Gap of a valence-bond solid of spins 3/2 and 2

An infinite chain repeats the sites A, B, C, D, E, F, of spins 3/2, 3/2, 2, 2, 2, 2. H = Σhᵢ has 2P(3) on AB, P(5/2) + P(7/2) on BC, P(3) + P(4) on CD, 3P(3) + 3P(4) on DE, 4P(3) + 4P(4) on EF and P(5/2) + P(7/2) on FA, where P(J) projects two neighbours on total spin J. Bound the bulk gap Δ.

All bounds are rounded outwards (lower ones down, upper ones up). The percentage width comes from the printed bounds, as does the percentage after “at least”, which is rounded down.

The ground state Ω has n = 1, 2, 2, 2, 2, 2 spin-½ singlets on AB, BC, CD, DE, EF, FA, which caps J at 2, 3/2, 2, 2, 2, 3/2, and is unique by the AKLT argument. With x = Sᵢ·Sᵢ₊₁:
AB: J = 0, 1, 2, 3 has x = −15/4, −11/4, −3/4, 9/4, so h = (4x + 15)(4x + 11)(4x + 3)/2880
BC, FA: J = 1/2, 3/2, 5/2, 7/2 has x = −9/2, −3, −1/2, 3, so h = −(2x + 9)(x + 3)(x − 4)/90
CD: J = 0, 1, 2, 3, 4 has x = −6, −5, −3, 0, 4, so h = −(x + 6)(x + 5)(x + 3)(3x − 14)/1260
DE: J = 0, 1, 2, 3, 4 has x = −6, −5, −3, 0, 4, so h = −(x + 6)(x + 5)(x + 3)(3x − 14)/420
EF: J = 0, 1, 2, 3, 4 has x = −6, −5, −3, 0, 4, so h = −(x + 6)(x + 5)(x + 3)(3x − 14)/315

Upper bounds. The single mode ΣuᵢSᵢᶻΩ is orthogonal to Ω. Sᵢᶻ raises a bond's total spin J by at most 1, so the bond costs K|uᵢ − uᵢ₊₁|², with K the product of the top J's probability, the mean squared matrix element and the first penalty. Correlations are ⟨SᵢᶻSⱼᶻ⟩ = (Sᵢ+1)(Sⱼ+1)/3 times −n/(n+2) for each bond between.
bond | J: probability | squared element | K | −n/(n+2)
AB | 0: 1/6, 1: 5/12, 2: 5/12 | 2 → 3: 7/20 | 7/24 | −1/3
BC | 1/2: 1/2, 3/2: 1/2 | 3/2 → 5/2: 7/10 | 7/20 | −1/2
CD | 0: 1/5, 1: 9/20, 2: 7/20 | 2 → 3: 4/5 | 7/25 | −1/2
DE | 0: 1/5, 1: 9/20, 2: 7/20 | 2 → 3: 4/5 | 21/25 | −1/2
EF | 0: 1/5, 1: 9/20, 2: 7/20 | 2 → 3: 4/5 | 28/25 | −1/2
FA | 1/2: 1/2, 3/2: 1/2 | 3/2 → 5/2: 7/10 | 7/20 | −1/2
For uᵢ = (−1)ⁱ a cell has energy 1939/150 and squared norm 2239/57, so Δ ≤ 0.330. Multiplying uᵢ by 2, 1, 5, 3, −1, 2 on A, B, C, D, E, F changes these to 1729/40 and 68513/380, so Δ ≤ 0.240. Optimizing a plane wave that alters Ω's matrix-product tensors on 1, 2, 3 sites (31, 135, 547 parameters, 0.9 s) gives Δ ≤ 0.240, 0.208, 0.202 at a phase per cell of 0. On 2 sites, waves with Sᶻ = 0, 1, 2 give 0.208, 0.208, 0.586.

On three sites the penalized spins of the two bonds overlap by 6j symbols. The lowest sectors of h₁ + h₂ with several states in which both bonds can be penalized:
sites | total spin | bond spins | overlaps | least nonzero level
ABC | 1 | 3 × 5/2 | [[√2/10]] | 25E² − 75E + 49 = 0, E = (15 − √29)/10
ABC | 2 | 3 × 5/2,7/2 | [[3√21/35,√7/35]] | (E − 1)(25E² − 75E + 42) = 0, E = (15 − √57)/10
ABC | 3 | 3 × 5/2,7/2 | [[9√7/35,√70/35]] | (E − 1)(25E² − 75E + 24) = 0, E = (15 − √129)/10
BCD | 3/2 | 5/2,7/2 × 3 | [[3√21/35], [√7/35]] | 3/5
BCD | 5/2 | 5/2,7/2 × 3,4 | [[13√14/70,3√30/70], [3√42/70,√10/70]] | 875E⁴ − 3500E³ + 4710E² − 2420E + 336 = 0, E = 0.2156
BCD | 7/2 | 5/2,7/2 × 3,4 | [[2√105/35,4/7], [√70/14,√6/14]] | (E − 2)(35E² − 70E + 33) = 0, E = (35 − √70)/35
CDE | 2 | 3,4 × 3,4 | [[1/2,3√7/70], [3√7/70,1/70]] | 30625E⁴ − 245000E³ + 648400E² − 633600E + 199584 = 0, E = 0.6482
CDE | 3 | 3,4 × 3,4 | [[7/10,√21/14], [√21/14,1/14]] | 1225E⁴ − 9800E³ + 24343E² − 18972E + 3240 = 0, E = 0.2353
CDE | 4 | 3,4 × 3,4 | [[1/2,√77/14], [√77/14,3/14]] | (E − 4)(49E² − 196E + 135) = 0, E = (14 − √61)/7
DEF | 2 | 3,4 × 3,4 | [[1/2,3√7/70], [3√7/70,1/70]] | 1.613
DEF | 3 | 3,4 × 3,4 | [[7/10,√21/14], [√21/14,1/14]] | 1225E⁴ − 17150E³ + 78997E² − 132804E + 51840 = 0, E = 0.5492
DEF | 4 | 3,4 × 3,4 | [[1/2,√77/14], [√77/14,3/14]] | (E − 7)(49E² − 343E + 540) = 0, E = (49 − √241)/14
EFA | 3/2 | 3 × 5/2,7/2 | [[3√21/35,√7/35]] | 4/5
EFA | 5/2 | 3,4 × 5/2,7/2 | [[13√14/70,3√42/70], [3√30/70,√10/70]] | 875E⁴ − 8750E³ + 26715E² − 24200E + 5376 = 0, E = 0.3295
EFA | 7/2 | 3,4 × 5/2,7/2 | [[2√105/35,√70/14], [4/7,√6/14]] | (E − 5)(35E² − 175E + 132) = 0, E = 0.9257
FAB has the same least levels as ABC.
Over all sectors, listed or not, the nonzero levels are at least 0.3642 on ABC and FAB; 0.2155 on BCD; 0.2352 on CDE; 0.5492 on DEF; 0.3294 on EFA. As H² ≥ Σ(hᵢ + hᵢ₊₁)² − Σhᵢ², and h² is at most its largest weight times h, H² ≥ γH holds with γ, set by EF, equal to 0.5492 + 0.3294 − 4, which is not positive.

Lower bounds. Let εₘ be the least nonzero level of m consecutive terms with open ends. Terms more than 1 apart commute, so their products are ≥ 0, and ‖h‖ ≤ 4. Squaring the block and adding its translates, as Knabe did, then gives Δ ≥ (mεₘ − 4)/(m − 1), which no length below makes positive. More flexibly, a semidefinite program makes Σᵢⱼhᵢhⱼ/(m − |i − j|) − γΣhᵢ/m + Y⊗1 − 1⊗Y ≥ 0 on the block, where Y acts on the excited states of m − 1 terms, within each total spin. Over all translates Y cancels and only distant products are missing, so H² ≥ γH and Δ ≥ γ.
m | largest matrix | εₘ ≥ | its total spin and sites | unknowns in Y | γ | seconds
2 | 5 | 0.2155 | 5/2, BCD | 11 | fails (≈ −1.0) | 0.05
3 | 17 | 0.1995 | 3/2, BCDE | 158 | 0.0330 | 0.3
4 | 60 | 0.2033 | 3, ABCDE | 2289 | 0.180 | 4
5 | 216 | 0.2071 | 1, FABCDE | – | not run | 0.6

What mattered at m = 3. Each version of that inequality is limited by a worst block state (uncertified), whose products at distance 0, 1, … add up to about the best γ, in units of its energy. With Y = 0 it has 3, 59, 38% of its energy on successive terms, whereas Y forces equal shares, on average over where the block starts.
version | % of its energy in the leading parts of h | products by distance | γ
Y = 0 | DE(3): 49, EF(3): 36, DE(4): 10, CD(3): 3, the rest: 2 | 3.327, −4.256, 0.328 | none
no products beyond distance 1 | DE(3): 22, FA(5/2): 18, EF(3): 17, CD(3): 17, the rest: 26 | 2.177, −2.637 | none
full | CD(3): 33, BC(5/2): 23, FA(5/2): 16, DE(3): 10, the rest: 18 | 1.5132, −1.5944, 0.1142 | 0.0330

So 0.180 ≤ Δ ≤ 0.202, a width of 11% of the upper bound. The bound from the best explicit u above is too high by at least 18%.